Saturation field of competing exchange on the doubly decorated face-centred cubic lattice, J = (−1, 0.4)

Spins 1/2 sit on the infinite face-centred cubic lattice with two extra sites in a row on every bond. Its 3D cell has 13 sites (A, B1 to B12), and B11(−1,0,−1) is B11 shifted by (−1,0,−1) cells. Each cell's 18 bonds form two symmetry classes:
class 1, J₁ = −1: A–B1, A–B2, A–B3, A–B4, A–B5, A–B6, A–B7, A–B8, A–B9, A–B10, A–B11(−1,0,−1), A–B12 (making twelve-arm stars)
class 2, J₂ = 0.4: B1–B2(0,1,1), B3–B11, B4–B8(1,−1,0), B5–B12(0,0,1), B6–B7(0,−1,0), B9–B10(−1,0,0) (making dimers)
H = Σ J Sᵢ·Sⱼ − h Σ Sᶻᵢ counts each bond once, with ħ = 1. Bound h*, the least h at which the fully polarized state is a ground state.

Bounds are rounded outwards (lower ones down, upper ones up). Gaps come from the printed bounds.

Let p₁, p₂ average the singlet projector Π = 1/4 − S·S by class, and n average ν = 1/2 − Sᶻ. A cell's energy exceeds the polarized state's by 12p₁ − 2.4 p₂ + 13hn. Since 0 ≤ Πᵢⱼ ≤ νᵢ + νⱼ, and the antiferromagnetic couplings sum to 0 at A and 0.4 at B1, h* ≤ 0.4.

Give a magnon, or one flipped spin, the amplitudes u = 8, 5, 5, 10, 10, 10, 10, 10, 10, 5, 5, −10, 10 on A, B1, B2, B3, B4, B5, B6, B7, B8, B9, B10, B11, B12, changing sign with each step along the second or third axis. A bond's Π is then (Δu)²/2, and by class Σ(Δu)² is 8 × 2² + 4 × 3² = 68 and 4 × 20² = 1600. So h* ≥ (−68 + 0.4 × 1600)/(2 × 964) = 143/482 > 0.296.

A search for compact bound states of two, three or four magnons found none that beats one magnon.

Spread the coefficients of 12p₁ − 2.4 p₂ + 13hn over a cluster to make an operator W, perhaps with added terms whose weights cancel over equivalent places. If W ≥ 0, then summing its symmetry copies shows that no state lies below the polarized one, so h* ≤ h. Here are six of 44 clusters tried with tuned weights, each the best trade-off of bound and simplicity in its size range, except V, picked as a weaker contrast:
I, B1 with its two neighbours: B1, B2(0,1,1), A
II, a class-2 bond with its two neighbours and two further sites: B1, B2(0,1,1), A, A(0,1,1), B2, B1(0,1,1)
III, a 9-site ring: A, B5, B12(0,0,1), A(0,0,1), B2(0,0,1), B1(0,−1,0), A(0,−1,0), B7(0,−1,0), B6
IV, a 9-site ring with three of its 30 neighbours: A, B5, B12(0,0,1), A(0,0,1), B2(0,0,1), B1(0,−1,0), A(0,−1,0), B7(0,−1,0), B6, B10, B3(0,0,1), B4(0,−1,0)
V, a dodecagon: A, B3, B11, A(1,0,1), B6(1,0,1), B7(1,−1,1), A(1,−1,1), B11(0,−1,0), B3(0,−1,0), A(0,−1,0), B7(0,−1,0), B6
VI, a 9-site ring with five of its 30 neighbours: A, B5, B12(0,0,1), A(0,0,1), B2(0,0,1), B1(0,−1,0), A(0,−1,0), B7(0,−1,0), B6, B8(0,−1,0), B9, B11(−1,0,0), B3(0,−1,0), B3
The table has the best h at which a search by Newton's method certified each, to 0.001, with the number of free weights in brackets.
cluster | sites | equal weights | tuned weights | added pair terms | added three-site terms | gap relative to 0.296 | seconds
I | 3 | 0.373 | 0.371 (1) | none free | not run | 25% | 0.5
II | 6 | 0.589 | 0.371 (2) | 0.371 (4) | 0.371 (5) | 25% | 2
III | 9 | 0.317 | none free | none free | none free | 7.1% | 0.6
IV | 12 | 0.415 | 0.317 (2) | 0.317 (4) | not run | 7.1% | 7
V | 12 | 0.371 | none free | none free | not run | 25% | 2
VI | 14 | 0.511 | 0.317 (12) | 0.297 (74) | not run | 0.34% | 69

At h = 0.32, number the sites of III from 1 to 9 and share out these weights evenly:
Π, class 1, total 12: 12 over 1–2, 1–9, 3–4, 4–5, 6–7, 7–8
Π, class 2, total −2.4: −2.4 over 2–3, 5–6, 8–9
ν, A sites, total 0.32: 0.32 over 1, 4, 7
ν, B sites, total 3.84: 3.84 over 2, 3, 5, 6, 8, 9
With 1 to 6 flipped spins, W's lowest levels are 0.0048, 0.060, 0.13, 0.36, 0.72, 1.2, and no other sector of flipped spins goes below the least of them. Interval Cholesky factorization proves W ≥ 0.0048 outside the polarized state, where it vanishes, so h* ≤ 0.32. The table's 0.317 comes from a separate certificate at that h, with equal weights.

The best upper bound is the table's entry for VI with added pair terms, whose certificate isn't printed. So 0.296 ≤ h* ≤ 0.297. The two sides are only 0.001 apart.